Two-electron density-matrix bounds for dialane (Al₂H₆), (8e, 8o)

The model geometry is D2h, with these bond lengths in Å: Al1–H1, Al1–H2, Al2–H1, Al2–H2 1.74; Al1–H3, Al1–H4, Al2–H5, Al2–H6 1.58. Angles: Al2–H1–Al1 97°, H3–Al1–H1 109°. Dihedrals: Al2–H1–Al1–H2 0°, H3–Al1–H1–Al2 about 108°. H is the Coulomb Hamiltonian of 8 electrons in the 8 natural orbitals of a ¹Ag CASSCF/cc-pVDZ solution, with 12 inner orbitals (3 ag, 2 b₂g, 1 b₃g, 3 b₁u, 1 b₂u, 2 b₃u) kept full. This finite model is defined by its integrals in double precision, and its lower bounds say nothing about the continuum.

Orbitals (D2h labels; main atomic weights; outer means beyond the valence shells):
1 (ag): σ(Al–H); H3/H4/H5/H6 1s 57%, Al 3s 35%
2 (b₁u): σ(Al–H); H3/H4/H5/H6 1s 51%, Al 3s 36%
3 (ag): σ(Al–H); H1/H2 1s 48%, Al 3p 33%
4 (b₂u): σ(Al–H); H1/H2 1s 67%, Al 3p 31%
5 (ag): σ*(Al–H); H1/H2 1s 49%, Al 3p 23%
6 (b₃g): partly outer Al p
7 (b₁u): σ*(Al–H); Al 3s 40%, Al 3p 24%, non-valence 29%
8 (b₂u): σ*(Al–H); Al 3p 53%, H1/H2 1s 29%, non-valence 18%

The determinant Φ with occupations |22220000⟩ lies at −487.3049 hartree. E is H's lowest singlet eigenvalue, in millihartree (mEh) from there, and −E will be called the correlation energy. How closely does each positivity condition bound E, and what does it forbid?

Energy bounds are rounded outwards (lower ones down, upper ones up). The gaps and percentages that follow come from the printed numbers, and are rounded down where marked ≥.

⟨H⟩ is linear in the one- and two-electron density matrices (the moments), so its minimum under conditions that every state obeys is a lower bound, here certified in interval arithmetic. The minimizing moments are called the optimum. With annihilators a, occupations n = a†a and their total N, ⟨B†B⟩ ≥ 0 for any linear combination B of monomials aa (D), a†a† (Q) or a†a (G). For aaa (T1) or a†aa (T2), the three-electron terms cancel in ⟨B†B + BB†⟩ ≥ 0. The moments are spin-invariant, and obey the sum rules ⟨X(N − 8)⟩ = ⟨XS_z⟩ = 0 for X = 1 or a†a. So the 8 electrons form 10 singlet and 18 triplet pairs, as do the 8 holes. The 319 distinct moments fill blocks of these sizes.
operators | Ag | B₃g | B₁u | B₂u
D, Q, spin 0 | 13 | 7 | 8 | 8
D, Q, spin 1 | 5 | 7 | 8 | 8
G, spin 0 | 18 | 14 | 16 | 16
G, spin 1 | 18 | 14 | 16 | 16
T1, spin 1/2 | 43 | 41 | 42 | 42
T1, spin 3/2 | 11 | 17 | 14 | 14
T2, spin 1/2 | 132 | 124 | 128 | 128
T2, spin 3/2 | 54 | 58 | 56 | 56

H couples Φ by V = 107 mEh to a function with occupations |22110110⟩ that lies Δ = 1591 above it, so those two alone reach about Δ/2 − √(V² + Δ²/4) = −7.2. Full CI (468 ¹Ag functions) gives a state Ψ with the leading weights |22220000⟩ 0.971, |22110110⟩ 0.0064, |22111001⟩ 0.0062, |22202000⟩ 0.0038, |22200200⟩ 0.0026, |22022000⟩ 0.0022 and occupations 2.000, 1.999, 1.976, 1.967, 0.019, 0.014, 0.014, 0.012. Ψ proves E ≤ −42.5378 and is numerically exact, so a lower bound's gap to that is its own slack. Among cheaper upper bounds, CISD (45 functions) gives −41.86, CISDT (149 functions) gives −41.98 and CISDTQ (319 functions) gives −42.5372.

In the ladder, Pauli caps each spin orbital at one electron. An eigenvalue is the least value of a condition's mean square over B with coefficients of norm 1, and the last column has those below −10⁻⁵ of the next two conditions, at each optimum.
conditions | E ≥ | gap | gap over −E | seconds | eigenvalues
D | −2091 | 2048.4622 | 4816% | 0.07 | Q −2.8, G −11
D+Pauli | −1793 | 1750.4622 | 4115% | 0.07 | Q −1.0, G −6.0
DQ | −97.6 | 55.0622 | 129% | 0.1 | G −0.14, T1 −0.067
DG | −47.80 | 5.2622 | 12% | 0.1 | Q −0.0082, T1 −0.0074
DQG | −45.64 | 3.1022 | 7.3% | 0.2 | T1 −0.0024, T2 −0.0040
DQG+T1 | −43.522 | 0.9842 | 2.3% | 0.5 | T2 −0.0017
DQG+T2 | −42.5733 | 0.0355 | 0.083% | 1.9 | –
DQG+T1+T2 | −42.5732 | 0.0354 | 0.083% | 2.6 | –

D alone lets orbital 4 [σ(Al–H)] hold 3.63 electrons, and Pauli closes 15% of the D gap.

The D+Pauli optimum violates Q, for example on orbitals 2, 4 [σ(Al–H)]. For B = a†₂↑a†₄↑, B†B = (1−n₂↑)(1−n₄↑) = 1 − n₂↑ − n₄↑ + n₂↑n₄↑ has the rounded mean 0.000 in Ψ, but −0.941 in that optimum. In all, Q closes 97% of the D+Pauli gap. Imposing this inequality alone gives E ≥ −1681, or 6.6% of the gain from Q. All of Q on these 2 orbitals gives E ≥ −1671, or 7.2% of that gain.

The DQ optimum violates G, for example on orbitals 3, 4 [σ(Al–H)]. For B = a†₃↑a₄↓, B†B = (1−n₃↑)n₄↓ = n₄↓ − n₃↑n₄↓ has the mean 0.006 in Ψ, but −0.016 in that optimum. In all, G closes 94% of the DQ gap. Imposing this inequality alone gives E ≥ −94.4, or 6.2% of the gain from G. All of G on these 2 orbitals gives E ≥ −90.2, or 14% of that gain.

The DG optimum violates Q, for example on orbitals 1, 2 [σ(Al–H)]. For B = a†₁↑a†₂↑, B†B = (1−n₁↑)(1−n₂↑) = 1 − n₁↑ − n₂↑ + n₁↑n₂↑ has the rounded mean 0.0000 in Ψ, but −0.0010 in that optimum. In all, Q closes 41% of the DG gap. Imposing this inequality alone gives E ≥ −47.64, or 7.4% of the gain from Q. All of Q on these 2 orbitals gives E ≥ −47.63, or 7.9% of that gain.

The DQG optimum violates T1, for example on orbitals 3 [σ(Al–H)] and 5, 7 [σ*(Al–H)]. Take B₁ = a₇↑a₅↑a₃↓ and B₂ = a₇↑a₅↓a₃↑ (braces are anticommutators).
rounded mean of | Ψ | DQG
{B₁†, B₁} = n₃↓n₅↑n₇↑ + (1−n₃↓)(1−n₅↑)(1−n₇↑) = 1 − n₃↓ − n₅↑ − n₇↑ + n₃↓n₅↑ + n₃↓n₇↑ + n₅↑n₇↑ | 0.0050 | 0.0010
{B₂†, B₂} = n₃↑n₅↓n₇↑ + (1−n₃↑)(1−n₅↓)(1−n₇↑) | 0.0040 | 0.0002
{B₁†, B₂} = [n₇↑ + (1−n₇↑)]a†₃↓a†₅↑a₅↓a₃↑ = a†₃↓a†₅↑a₅↓a₃↑ | 0.0004 | 0.0014
In the last column the cross term's size exceeds the Cauchy–Schwarz limit √(0.0010×0.0002) = 0.0004. For B = B₁ − B₂, ⟨B†B + BB†⟩ = 0.0010 + 0.0002 − 2×0.0014 = −0.0016, against 0.0082 in Ψ. In all, T1 closes 68% of the DQG gap. Imposing this 2×2 block alone gives E ≥ −45.62, or 0.9% of the gain from T1. All of T1 on these 3 orbitals gives E ≥ −45.61, or 1.4% of that gain.

The DQG optimum violates T2, for example on orbitals 3, 4 [σ(Al–H)] and 5 [σ*(Al–H)]. Take B₁ = a†₅↓a₅↑a₄↑ and B₂ = a†₃↓a₄↑a₃↑.
rounded mean of | Ψ | DQG
{B₁†, B₁} = n₄↑n₅↑(1−n₅↓) + (1−n₄↑)(1−n₅↑)n₅↓ = n₅↓ + n₄↑n₅↑ − n₄↑n₅↓ − n₅↑n₅↓ | 0.0027 | 0.0003
{B₂†, B₂} = n₃↑(1−n₃↓)n₄↑ + (1−n₃↑)n₃↓(1−n₄↑) | 0.0005 | −0.0004
{B₁†, B₂} = −[n₄↑ + (1−n₄↑)]a†₃↓a†₅↑a₅↓a₃↑ = −a†₃↓a†₅↑a₅↓a₃↑ | −0.0004 | −0.0014
The last column's −0.0004 for B₂ is already impossible, and the cross term makes it worse. For B = B₁ + B₂, ⟨B†B + BB†⟩ = 0.0003 − 0.0004 − 2×0.0014 = −0.0029, against 0.0024 in Ψ. In all, T2 closes 99% of the DQG gap. Imposing this 2×2 block alone gives E ≥ −45.50, or 4.6% of the gain from T2. All of T2 on these 3 orbitals gives E ≥ −45.50, or 4.6% of that gain.

T2 closes 96% of the DQG+T1 gap. Its eigenvalue −0.0017 at that optimum belongs to B = 0.62 a†₃↓a₄↓a₄↑ + 0.28 a†₆↑a₇↑a₄↑ + 0.27 n₄↓a₃↑ − 0.23 a†₅↑a₈↑a₄↑ − 0.21 a†₈↑a₅↑a₄↑ + …

The optima's moments, here and above, are uncertified. In this selection, n with no arrow counts both spins, and S is an orbital's spin.
rounded mean of | Ψ | DQG+T1+T2 | DQG+T1 | DQG | DQ
n₁ | 2.000 | 2.000 | 1.999 | 1.998 | 1.973
n₂ | 1.999 | 1.999 | 1.999 | 1.997 | 1.966
n₃ | 1.976 | 1.976 | 1.974 | 1.974 | 1.959
n₄ | 1.967 | 1.967 | 1.967 | 1.968 | 1.956
n₅ | 0.019 | 0.019 | 0.019 | 0.019 | 0.040
n₆ | 0.014 | 0.014 | 0.015 | 0.016 | 0.041
n₇ | 0.014 | 0.014 | 0.014 | 0.015 | 0.042
n₈ | 0.012 | 0.012 | 0.013 | 0.013 | 0.023
a†₅↑a†₅↓a₄↓a₄↑ | −0.061 | −0.061 | −0.060 | −0.061 | −0.105
a†₆↑a†₆↓a₄↓a₄↑ | −0.051 | −0.051 | −0.059 | −0.059 | −0.098
a†₅↑a†₅↓a₃↓a₃↑ | −0.047 | −0.047 | −0.052 | −0.061 | −0.092
S₃·S₄ | −0.009 | −0.009 | −0.007 | −0.006 | 0.000
S₅·S₈ | −0.005 | −0.005 | −0.004 | −0.003 | −0.005

So −42.5732 ≤ E ≤ −42.5378. CISD provably holds at least 41.86/45.64 ≥ 91.7% of the correlation energy by DQG, and 41.86/42.5732 ≥ 98.3% by DQG+T1+T2.